An infinite doubly bridged ribbon of CdBr₂, with a cell of 7.3 bohr and model ions

The chain runs along x with period a = 7.3 bohr, and each cell holds Cd at (0, 0, 0) and Br at ±(1/2, 3.55, 0), given as (x/a, y, z) with y and z in bohr. The atoms are clamped model ions, with Z = 2, r_c = 1 for Cd, and Z = 7, r_c = 0.8 for Br. They repel as point charges, and attract an electron by −Z[erf(2r/r_c + 2) + erf(2r/r_c − 2)]/2r. Electrons, N = 16 per cell, move in all of three-dimensional space with kinetic energy p²/2 and repulsion 1/r (atomic units). Bound the ground-state energy per cell, e, in the limit of long periodic supercells.

Bounds are rounded outwards (lower ones down, upper ones up). Gaps and percentages come from the printed numbers.

From below. Replace the repulsion by erf(r/s)/r with s = 1.4, which is smaller and has a positive Fourier transform. Its energy then lies above its tangent at any reference charge (Onsager). Neutralize each ion by Gaussian clouds ∝ exp(−r²/w²), with the charges Cd 2 (w = 3); Br 7 (w = 1.6). The electrons become independent, and a cloud of charge q adds q erf(r/√(w² + s²))/r to its ion's potential, which makes it short-ranged:

r | 0.4 | 0.8 | 2 | 3 | 4
Cd | 0.45 | −0.046 | −0.39 | −0.13 | −0.044
Br | 2.3 | −0.83 | −0.64 | −0.11 | −0.014

The constants per cell are −N/(s√π) = −6.448 for the electrons' self-energy, −21.285 for the clouds', and 0.565 from the leftover repulsions Σqq′ erfc(d/√(w² + w′² + s²))/d between sites at distance d. They come from these pairs, at unrounded d:

pair | d | number per cell | energy
Cd–Br | 5.092 | 4 | 0.552
Br–Br | 7.100 | 1 | 0.001
Cd–Cd | 7.300 | 1 | 0.011
Br–Br | 7.300 | 2 | 0.001
others | – | – | 5×10⁻⁵

Neumann walls can only lower the levels, so cut space at a centred tube of cross-section 17 × 12. Outside it the potential exceeds −0.0037, so nothing there lies below the Fermi level, −0.168. Each screened ion's potential is negative from the walls on, so adding its mirror images lowers the potential inside and makes it periodic. Those bands are certified with 4458 cosine and plane waves, where a Schur complement for the others costs 0.025, and on 15 k-points, where concavity in k costs 0.0066. With both allowances they sum to at least −5.113, and the occupied ones, with all but the farthest waves' part of that complement, are:

band | parity | near k = 0 | sampled range | electrons | energy
1 | even in y, even in z | −0.688 | −0.688 to −0.683 | 2 | −1.371
2 | odd in y, even in z | −0.683 | −0.683 to −0.678 | 2 | −1.362
3 | even in y, even in z | −0.248 | −0.257 to −0.245 | 2 | −0.498
4 | odd in y, even in z | −0.184 | −0.225 to −0.184 | 2 | −0.404
5 | even in y, even in z | −0.179 | −0.218 to −0.179 | 2 | −0.409
6 | even in y, odd in z | −0.188 | −0.188 to −0.175 | 2 | −0.363
7 | odd in y, even in z | −0.169 | −0.181 to −0.169 | 2 | −0.352
8 | odd in y, odd in z | −0.177 | −0.177 to −0.168 | 2 | −0.345
The energies total −5.104. Concavity, the farthest waves and rounding take off another 0.009.

From above. Take Bloch orbitals that vanish on the walls (3941 waves, periodic parts frozen around each of 5 k-points). Confining the electric field to the tube can only raise its energy (Thomson), which bounds the electrostatics by an Ewald sum over mirror images, whose cores only repel. The freezing damps exchange at separation r by no more than a factor 1 − (r/20)², and what lies beyond is negative and dropped.

trial state | kinetic | ions and Hartree ≤ | exchange ≤ | e ≤ | time
unpolarized | 8.861 | −31.220 | −5.052 | −27.41 | 8 s

The lower bound depends on the clouds as follows, each with its own s. The sums list the three constants in the order above, and gaps are relative to the trial state's exchange energy.

clouds | s | constants + bands | e ≥ | gap to −27.41, over 5.052 | time
points (w = 0) | 2.3 | −3.925 − 25.021 + 0.019 − 6.789 | −35.72 | 164% | 7 s
Cd 2 (w = 3); Br 7 (w = 1.6) | 1.4 | −6.448 − 21.285 + 0.565 − 5.113 | −32.29 | 97% | 8 s

At fixed clouds, s trades two losses, measured here in the best trial state: the dropped repulsion erfc(r/s)/r, mirror images included, and the energy of the density's fluctuations about its mean.

s | dropped repulsion | fluctuations | constants + bands | e ≥
0.63 | 0.424 | 9.65 | −14.329 − 24.066 + 0.419 − 1.229 | −39.21
0.98 | 1.02 | 4.93 | −9.211 − 22.941 + 0.471 − 2.154 | −33.84
1.4 | 2.03 | 2.66 | −6.448 − 21.285 + 0.565 − 5.113 | −32.29
1.8 | 3.21 | 1.65 | −5.015 − 19.612 + 0.696 − 8.870 | −32.81
2.1 | 4.17 | 1.22 | −4.299 − 18.387 + 0.822 − 11.856 | −33.72

The walls can also be moved in. The spreads are the electrons' uncertified rms y and z.

tube | potential outside ≥ | e ≥ (Neumann) | spread | e ≤ (Dirichlet) | spread
13 × 8 | −0.12 | −32.55 | 3.68, 1.30 | −27.07 | 3.50, 1.20
15 × 10 | −0.016 | −32.32 | 3.63, 1.28 | −27.36 | 3.56, 1.26
17 × 12 | −0.0037 | −32.29 | 3.61, 1.26 | −27.41 | 3.59, 1.28

So −32.29 ≤ e ≤ −27.41, a gap of 0.305 per electron. Per cell it is 97% of the trial exchange energy and 18% of the upper bound's size. Narrowing the tube to 13 × 8 costs 0.26 below and 0.34 above. At s = 1.4 the two losses make up 41.6% and 54.5% of the gap, and the band sum's allowances 0.6%, which leaves 3.3% for the rest.